4 to 34 fermions held together by a logarithmic potential in two dimensions

N identical fermions move in the two-dimensional continuum at zero total momentum, with H = Σpᵢ²/2m + Σv(rᵢⱼ) over all pairs and v(r) = ln r. Units are ħ = m = 1. They have two spin states. Bound the bottom E of the spectrum when these hold 2 + 2, 4 + 4, 9 + 9 or 17 + 17 particles.

Bounds are rounded outwards (lower ones down, upper ones up), with each boson energy in the summary rounded up. Gaps come from the printed numbers.

Pairs. At zero total momentum H is the sum over pairs of ap² + v with a = 2/N (Hall–Post), so an even pair is above that operator's lowest even level, and an odd pair above its lowest odd one. Even pairs outnumber odd ones by at most Σ(column − row) over the Young diagram whose columns are the spin populations.
Stars. H is also half the sum, over each choice of a central particle, of the others moving independently around it in ap² + v with a = 1/(N − 1) (Lévy-Leblond). They must fill its levels by Pauli's rule. Let Fₙ be the sum of the lowest n states; labels such as 1p count the levels within a partial wave. A spin state with n particles then contributes [(N − n)Fₙ + nFₙ₋₁]/2.
Upper bounds come from determinants of oscillator orbitals, the lowest being exp(−r²/2s), filled in the order x, y, xx, xy, …. With Q quanta, their internal kinetic energy is (Q + (N − 1))/2s, and their potential energy is a sum of Talmi integrals Iₖ, the means of v in the densities r²ᵏ exp(−r²/2s). As v is concave in r², any tangent α + λr² lies above it, and that solvable problem bounds E from the same side (envelope theory).

N = 2 + 2. At a = 1/2 the even and odd levels are at least 0.179 and 1.039. The diagram gives 0, so at least 3 of the 6 pairs are odd, and E ≥ 3 × 0.179 + 3 × 1.039 ≥ 3.654. At a = 1/3 the lowest states are at or above −0.023 (1s) and 0.836 (1p ×2), so E ≥ 2 F₂ + 2 F₁ = 2 × 0.813 + 2 × (−0.023) ≥ 1.580. The determinant has Q = 2 and ⟨H⟩ = 2.5/s + (11/4)I₀ + (5/2)I₁ + (3/4)I₂. At s = 0.833, I₀, I₁, … ≈ −0.03340, 0.4666, 0.7166, so ⟨H⟩ ≈ 3.0012 + 1.6121 and E ≤ 4.614. The tangent at r = 1.67 has α ≈ 0.012824 and λ ≈ 0.17928, so E ≤ 6α + 5√(8λ) ≤ 6.065.

N = 4 + 4. At a = 1/4 the even and odd levels are at least −0.1667 and 0.6930. The diagram gives −8, so at least 18 of the 28 pairs are odd, and E ≥ 10 × (−0.1667) + 18 × 0.6930 ≥ 10.80. At a = 1/7 the lowest states are at or above −0.4465 (1s), 0.4132 (1p ×2) and 0.6882 (2s), so E ≥ 4 F₄ + 4 F₃ = 4 × 1.0681 + 4 × 0.3799 ≥ 5.79. The determinant has Q = 8 and ⟨H⟩ = 7.5/s + (489/64)I₀ + (255/16)I₁ − (37/32)I₂ + (63/16)I₃ + (105/64)I₄. At s = 0.536, I₀, I₁, … ≈ −0.25384, 0.24616, 0.49616, 0.66282, 0.78782, so ⟨H⟩ ≈ 13.993 + 5.312 and E ≤ 19.31. The tangent at r = 1.51 has α ≈ −0.08789 and λ ≈ 0.2193, so E ≤ 28α + 15√(16λ) ≤ 25.64.

N = 9 + 9. At a = 1/9 the even and odd levels are at least −0.5722 and 0.2875. The diagram gives −63, so at least 108 of the 153 pairs are odd, and E ≥ 45 × (−0.5722) + 108 × 0.2875 ≥ 5.30. At a = 1/17 the lowest states are at or above −0.8901 (1s), −0.0305 (1p ×2), 0.2446 (2s), 0.4277 (1d ×2), 0.5928 (2p ×2) and 0.7412 (1f ×2), so E ≥ 9 F₉ + 9 F₈ = 9 × 2.0757 + 9 × 1.3345 ≥ 30.69. The determinant has Q = 34 and ⟨H⟩ = 25.5/s + ⟨V⟩. At s = 0.333, ⟨H⟩ ≈ 76.58 + 18.56 and E ≤ 95.14. The tangent at r = 1.42 has α ≈ −0.14934 and λ ≈ 0.24797, so E ≤ 153α + 51√(36λ) ≤ 129.53.

N = 17 + 17. At a = 1/17 the even and odd levels are at least −0.8901 and −0.0305. The diagram gives −255, so at least 408 of the 561 pairs are odd, and E ≥ 153 × (−0.8901) + 408 × (−0.0305) ≥ −148.7. At a = 1/33 the lowest states are at or above −1.2218 (1s), −0.3621 (1p ×2), −0.0871 (2s), 0.0961 (1d ×2), 0.2612 (2p ×2), 0.4095 (1f ×2), 0.4289 (3s), 0.5276 (2d ×2), 0.6460 (3p ×2) and 0.6480 (1g ×2), so E ≥ 17 F₁₇ + 17 F₁₆ = 17 × 3.5726 + 17 × 2.9246 ≥ 110.4. The determinant has Q = 100 and ⟨H⟩ = 66.5/s + ⟨V⟩. At s = 0.237, ⟨H⟩ ≈ 280.6 + 50.1 and E ≤ 330.7. The tangent at r = 1.38 has α ≈ −0.1779 and λ ≈ 0.2625, so E ≤ 561α + 133√(68λ) ≤ 462.2.

Summary. The first bound puts every pair in the even level. The gap is between the best lower bound and the upper one, relative to the trial state's kinetic energy.
N | no Pauli rule | parity | stars | upper bound | gap
2 + 2 | 1.074 | 3.654 | 1.580 | 4.614 | 32% (parity)
4 + 4 | −4.67 | 10.80 | 5.79 | 19.31 | 61% (parity)
9 + 9 | −87.55 | 5.30 | 30.69 | 95.14 | 84% (stars)
17 + 17 | −499.4 | −148.7 | 110.4 | 330.7 | 79% (stars)
Subtracting the energy of a Gaussian state of as many bosons proves that antisymmetry costs at least 3.654 − 1.269 = 2.385 for N = 4, 10.80 + 3.78 = 14.58 for N = 8, 30.69 + 82.71 = 113.40 for N = 18 and 110.4 + 481.6 = 592.0 for N = 34.